Is there a gap in a weighted Fredkin chain?

Each site of an infinite chain has the states |u⟩, |d⟩, and H = Σhᵢ, where hᵢ acts on 3 consecutive sites as P₁ + P₂ + P₃, with orthogonal projectors on
P₁: |udu⟩ − |uud⟩
P₂: |dud⟩ − |udd⟩
P₃: the span of |duu⟩, |ddu⟩
Bound Δ, the infimum of the positive spectrum over all finite defects and domain walls between zero-energy states.

All bounds are rounded outwards (lower ones down, upper ones up). The percentage width comes from the printed bounds, as does the percentage after “at least”, which is rounded down.

The moves conserve the count N(d). Up to period 3, the repeating patterns on which no term acts are u and d.

Upper bounds. H maps a finite defect in such patterns only to other shapes and positions of it, and any positive level among these is at least Δ (z is the Bloch phase per step, tried at ±1). A search of hundreds of defects for low levels gave these examples:
- …ddd uuu… cannot move. On it H = 2.
- …uuu d uuu… only hops, in steps of 1. On it 2H = 4 − z − z⁻¹. At z = 1 this is 1.
- …uuu ddd… reaches more than 1000 shapes. Keeping 3, 10, 40, 200, 1000 of them, always adding the narrowest neighbour (widths up to 3, 5, 7, 9, 11), and minimizing ⟨H²⟩/⟨H⟩, which ignores zero modes, gives Δ ≤ 0.581, 0.3027, 0.29547, 0.29538, 0.29538.

On 4 sites, h₁+h₂ splits the strings on which it acts into connected classes:
uuud uudu uduu (and 1 more with this spectrum): [[1,−1,0], [−1,2,−1], [0,−1,3]]/2, characteristic polynomial (x − 1)(4x² − 8x + 1), eigenvalues (2 − √3)/2, 1, (2 + √3)/2
uudd udud: [[1,−1], [−1,1]], eigenvalues 0, 2
uddu duud dudu: [[3,0,−1], [0,3,−1], [−1,−1,2]]/2, eigenvalues 1/2, 3/2, 2
duuu (and 1 more with this spectrum): 1
dduu: 2

On 5 sites, h₁+h₂+h₃ has these classes:
uuuud uuudu uuduu uduuu (and 1 more with this spectrum): [[1,−1,0,0], [−1,2,−1,0], [0,−1,4,−1], [0,0,−1,3]]/2, characteristic polynomial (x − 1)(2x³ − 8x² + 8x − 1), eigenvalues 0.145, 1, 1.40, 2.45
uuudd uudud uuddu uduud ududu (and 1 more with this spectrum): [[2,−2,0,0,0], [−2,3,0,−1,0], [0,0,4,0,−2], [0,−1,0,4,−1], [0,0,−2,−1,3]]/2, characteristic polynomial (2x − 5)(2x⁴ − 11x³ + 18x² − 9x + 1), eigenvalues 0.154, 0.615, 1.79, 5/2, …
udduu duuud duudu duduu (and 1 more with this spectrum): [[5,0,0,−1], [0,3,−1,0], [0,−1,4,−1], [−1,0,−1,4]]/2, characteristic polynomial 8x⁴ − 64x³ + 184x² − 224x + 97, eigenvalues 1.08, 1.62, 2.38, 2.92
duuuu (and 1 more with this spectrum): 1
dduuu (and 1 more with this spectrum): 2

A short certificate, checked exactly, is M = 0.32{h₁,h₂} + 0.36{h₂,h₃} + 0.32{h₃,h₄} + 0.5{h₁,h₃} + 0.5{h₂,h₄} + {h₁,h₄} + ΣᵢΣ_P aᵢ(P) Pᵢ ≥ 0, where h = ΣP:
projector | a₁, a₂, a₃, a₄ | 1 − Σa
P₁ | −0.02, 0.42, 0.35, 0.16 | 0.09
P₂ | 0.15, 0.35, 0.42, −0.01 | 0.09
P₃ | 0.16, 0.3, 0.3, 0.15 | 0.09
The anticommutators have total weight 1 at each distance up to 3, as in H², and farther terms commute and have products ≥ 0. So the translates of M add up to at most H² − 0.09H, and Δ ≥ 0.09.

Lower bounds. Let εₘ be the least nonzero level of m consecutive terms with open ends. Terms more than 2 apart commute, so their products are ≥ 0, and ‖h‖ ≤ 1. Squaring the block and adding its translates, as Knabe did, then gives Δ ≥ (mεₘ − 2²)/(m − 2), which no length below makes positive. More flexibly, a semidefinite program makes Σᵢⱼhᵢhⱼ/(m − |i − j|) − γΣhᵢ/m + Y⊗1 − 1⊗Y ≥ 0 on the block, where Y acts on the excited states of m − 1 terms, within each class of strings that they connect. Over all translates Y cancels and only distant products are missing, so H² ≥ γH and Δ ≥ γ.
m | largest matrix | εₘ ≥ | in the class of | unknowns in Y | γ | seconds
3 | 5 | 0.1453 | uuuud | 22 | fails (≈ −0.040) | 0.02
4 | 9 | 0.1463 | uuuuud | 74 | 0.276 | 0.07
5 | 14 | 0.1464 | uuuuuud | 230 | 0.282 | 0.1
6 | 28 | 0.1464 | uuuuuuud | 762 | 0.2939 | 0.5
7 | 48 | 0.1464 | uuuuuuuud | 2576 | 0.29520 | 4
8 | 90 | 0.1464 | uuuuuuuuud | – | not run | 0.08
9 | 165 | 0.1464 | uuuuuuuuuud | – | not run | 0.2

What mattered at m = 6. Each version of that inequality is limited by a worst block state (uncertified), whose products at distance 0, 1, … add up to about the best γ, in units of its energy. With Y = 0 it has 5, 9, 36, 36, 9, 5% of its energy on successive terms (averaged over degenerate states), whereas Y forces equal shares.
version | % of its energy in the leading parts of h | products by distance | γ
Y = 0 | P₁: 43, P₂: 43, P₃: 14 | 1.000, −0.720, −0.362, 0.031, 0.003, 0.0002 | none
no products beyond distance 2 | P₁: 42, P₂: 42, P₃: 16 | 1.0000, −0.7797, −0.2031 | 0.0171
full | P₁: 40, P₂: 40, P₃: 20 | 1.000, −0.762, −0.193, 0.234, 0.006, 0.010 | 0.2939

So 0.29520 ≤ Δ ≤ 0.29538, a width of 0.061% of the upper bound. The level ε₉ ≤ 0.1465, with 19, 29, 2, <1, ≈0, <1, 2, 29, 19% of its energy on successive terms (averaged over its degenerate states), lies at least 50% below Δ: the ends put it inside the bulk gap.